Handy–Bessis bounds for a superconducting island with Josephson energy −30 cos φ − 1.6 cos 4φ

A superconducting island has H = 4n² + V in units of its charging energy e²/2C, with V = −30 cos φ − 1.6 cos 4φ. The phase φ has period 2π, and n = −i d/dφ counts Cooper pairs, with no cut-off. V has a local minimum of −31.6 at φ = 0; a local maximum of 28.4 at φ = π. Bound the lowest level, E₀.

Bounds, including derived ones, are rounded outwards (lower ones down, upper ones up). Widths come from the printed numbers.

The lowest state has no node, so cₜ = ∫ψ cos tφ dφ are the moments of a positive measure. For a test function h, (H − E)h = R with
  R = −4h″ + (−30 cos φ − 1.6 cos 4φ − E)h.
At E = E₀, ∫Rψ dφ = 0. Taking h = cos tφ gives
  −0.8cₜ₊₄ − 15cₜ₊₁ + [4t² − E]cₜ − 15cₜ₋₁ − 0.8cₜ₋₄ = 0
With c₀ = 1, in terms of E, c₁, c₂ and c₃,
  c₄ = −0.625E − 18.75c₁
  c₅ = −18.75 + 5c₁ − 1.25Ec₁ − 18.75c₂ − c₃
  c₆ = −18.75c₁ + 19c₂ − 1.25Ec₂ − 18.75c₃
  c₇ = (375E + 11218c₁ − 600c₂ + 1440c₃ − 40Ec₃)/32
  c₈ = (11218 − 1600E + 25E² − 51000c₁ + 1500Ec₁ + 11250c₂)/32

Their Toeplitz matrix must be positive. Where that fails, some h has R > 0, which the integral above forbids at E₀. At E = −27,
  h = 2 + cos 2φ
  h″ = −4 cos 2φ
  R = 54 − 75 cos φ + 42.2 cos 2φ − 15 cos 3φ − 3.2 cos 4φ − 0.8 cos 6φ
R is positive, with minimum 2.2 at φ = 0. As h > 0 too, the local energy E + R/h exceeds E, and E₀ > −27 (Barta).
At E = −22.8,
  h = 96.8 + 118 cos φ + 68 cos 2φ + 13 cos 3φ + 8 cos 4φ + cos 6φ
  h″ = −118 cos φ − 272 cos 2φ − 117 cos 3φ − 128 cos 4φ − 36 cos 6φ
  R = 430.64 − 772 cos φ + 618.2 cos 2φ − 470 cos 3φ + 344.52 cos 4φ − 229.4 cos 5φ + 112.4 cos 6φ − 25.4 cos 7φ − 6.4 cos 8φ − 0.8 cos 10φ
R is positive, with minimum 1.8 at φ = 0. Also h > 0, so E₀ > −22.8.
At E = −21.8,
  h = −6 − 20 cos φ − 6 cos 2φ − 2 cos 3φ − cos 4φ
  h″ = 20 cos φ + 24 cos 2φ + 18 cos 3φ + 16 cos 4φ
  R = 170 − 244.4 cos φ + 108 cos 2φ + 5.4 cos 3φ − 46.2 cos 4φ + 31 cos 5φ + 4.8 cos 6φ + 1.6 cos 7φ + 0.8 cos 8φ
R is positive, with minimum 1.9 at φ ≈ ±0.501. Here h changes sign at φ ≈ ±1.64. Kept only where h < 0, so that hR < 0, the test function is a trial state of energy below E, so E₀ < −21.8.
At E = −22.64,
  h = −100.4 − 172 cos φ − 70 cos 2φ − 23 cos 3φ − 7 cos 4φ − cos 5φ − cos 6φ
  h″ = 172 cos φ + 280 cos 2φ + 207 cos 3φ + 112 cos 4φ + 25 cos 5φ + 36 cos 6φ
  R = 312.544 − 500.88 cos φ + 277 cos 2φ − 56.12 cos 3φ − 85.84 cos 4φ + 134.96 cos 5φ − 95.64 cos 6φ + 33.4 cos 7φ + 5.6 cos 8φ + 0.8 cos 9φ + 0.8 cos 10φ
R is positive, with minimum 2.4 at φ ≈ ±0.393. Here h changes sign at φ ≈ ±2.08, so E₀ < −22.64.
The table has the best bounds found as more moments are used, each with an exactly checked h. Diagonalization guides the search for E. The interval's width is relative to the first excitation energy, E₁ − E₀ ≈ 15.2.

moments up to | largest parity block | E₀ | width | seconds
harmonic 4 | 3 | [−31.7, 28.8] | 4.0 | 0.04
harmonic 6 | 4 | [−25.7, −16.5] | 0.61 | 0.04
harmonic 8 | 5 | [−23.3, −22.0] | 0.086 | 0.04
harmonic 10 | 6 | [−22.771, −22.66] | 0.0073 | 0.05
harmonic 12 | 7 | [−22.7249, −22.7175] | 4.9×10⁻⁴ | 0.06
harmonic 14 | 8 | [−22.72146, −22.72107] | 2.6×10⁻⁵ | 0.07
harmonic 16 | 9 | [−22.721271, −22.721253] | 1.2×10⁻⁶ | 0.08
harmonic 20 | 11 | [−22.7212622, −22.7212621] | 6.6×10⁻⁹ | 0.1

E₀ is concave in the coefficient of cos 4φ in V, with slope ⟨cos 4φ⟩. The same method gives E₀ ≥ −22.795797 at −2.1 and E₀ ≥ −22.651209 at −1.1. The chords to E₀ ≤ −22.7212621 at −1.6 put ⟨cos 4φ⟩ in [0.1401, 0.1491], and diagonalization gives 0.1446.

Let E* be the lowest level for V = −15 cos φ − 1.6 cos 4φ. With test functions h,
  R = −4h″ + (−15 cos φ − 1.6 cos 4φ − E)h
  −0.8cₜ₊₄ − 7.5cₜ₊₁ + [4t² − E]cₜ − 7.5cₜ₋₁ − 0.8cₜ₋₄ = 0
  c₄ = −0.625E − 9.375c₁
  c₅ = −9.375 + 5c₁ − 1.25Ec₁ − 9.375c₂ − c₃
  c₆ = −9.375c₁ + 19c₂ − 1.25Ec₂ − 9.375c₃
At E = −10.6,
  h = 18 + 12 cos φ + 8 cos 2φ + cos 4φ
  h″ = −12 cos φ − 32 cos 2φ − 16 cos 4φ
  R = 100 − 154.8 cos φ + 116.4 cos 2φ − 77.1 cos 3φ + 45.8 cos 4φ − 17.1 cos 5φ − 6.4 cos 6φ − 0.8 cos 8φ
R is positive, with minimum 3.4 at φ ≈ ±0.991. Also h > 0, so E* > −10.6.
At E = −9,
  h = −18 − 30 cos φ − 10 cos 2φ − 2 cos 3φ − cos 4φ
  h″ = 30 cos φ + 40 cos 2φ + 18 cos 3φ + 16 cos 4φ
  R = 63.8 − 43.4 cos φ − 2 cos 2φ + 16.5 cos 3φ − 29.2 cos 4φ + 31.5 cos 5φ + 8 cos 6φ + 1.6 cos 7φ + 0.8 cos 8φ
R is positive, with minimum 2.7 at φ ≈ ±0.513. Here h changes sign at φ ≈ ±2.05, so E* < −9.
Moments up to harmonic 20 put E* in [−9.8856537, −9.8856536], and E* − E₀ in [12.8356084, 12.8356086].